Particular solutions in a convex quadrilateral

The vertices are A(0, 0), B(3, 0), C(7, 3) and D(3, 6), anticlockwise. Enclose the lowest eigenvalues of the continuum −∇² with hard walls.

Bounds are rounded outwards (lower ones down, upper ones up), and the relative error ε is rounded up.

In polar coordinates about a corner, with θ = 0 on the next side and continuous across the polygon, write [ν] = J_ν(1.03r) sin νθ. If ν is a multiple of 180°/angle, this vanishes on both adjacent sides. The sum u of the terms below solves −∇²u = 1.03²u exactly, and is fitted to be small on the walls. Every fit starts from an accurate finite-element estimate of the level.

corner | angle | terms | r, θ at (3.5, 3) | value there
A | 63.43° | −0.03[2.838] + 0.04[5.675] | 4.610, 40.6° | −0.015
B | 143.13° | 0.98[1.258] + 0.93[2.515] + 0.42[3.773] − 1.18[5.030] + 0.44[6.288] | 3.041, 43.7° | 0.739
C | 73.74° | 0.06[2.441] | 3.500, 36.9° | 0.028
D | 79.70° | 0.53[2.259] + 0.25[4.517] | 3.041, 36.0° | 0.250

side | u at its midpoint, corner by corner | proved bound on its size along the side
AB | −0.0044 + 0.0152 = 0.0108 | 0.017
BC | 0.0032 − 0.0005 = 0.0027 | 0.019
CD | −0.007 + 0.025 = 0.018 | 0.030
DA | −0.0143 + 0.0005 = −0.0138 | 0.018

On the disc of radius 1.75 about (3.5, 3), the angular mean of u is 1.002 J₀(1.03r), whose square integrates to 1.002²π×1.75²(J₀² + J₁²), with J₀ = 0.339 and J₁ = 0.582 at the rim. So ‖u‖ ≥ 2.09. Then ε = (wall maximum)√area/‖u‖ ≤ 0.030√21/2.09 ≤ 0.066, and Moler–Payne puts a level between 1.03²/(1 ± ε), in [0.99, 1.14]. It is λ₁, since finite elements prove λ₂ ≥ 2.08. Longer sums, with the wavenumber refitted, give:

terms | relative error ε | lower | upper | time
16 | 0.025 | 1.036 | 1.090 | 80 ms
24 | 0.0020 | 1.0612 | 1.0655 | 0.1 s
32 | 0.00021 | 1.06314 | 1.06360 | 0.2 s
40 | 1.6×10⁻⁵ | 1.063350 | 1.063385 | 0.2 s
48 | 2.9×10⁻⁶ | 1.0633644 | 1.0633707 | 0.2 s

With one corner left out and all 32 terms placed at the others, ε is 0.014 without B (ν = 1.258), 0.00047 without A (ν = 2.838), 0.00027 without D (ν = 2.259) and 0.00021 without C (ν = 2.441).

Higher levels are enclosed in the same way, and numbered by finite-element bounds on their neighbours.

level | the one before ≤ | the next ≥ | ε, 48 terms | enclosure
2 | 1.07 | 2.95 | 3.7×10⁻⁶ | 2.101599 to 2.101616
3 | 2.11 | 3.57 | 3.1×10⁻⁶ | 2.989926 to 2.989946
4 | 2.99 | 4.47 | 3.5×10⁻⁶ | 3.624874 to 3.624900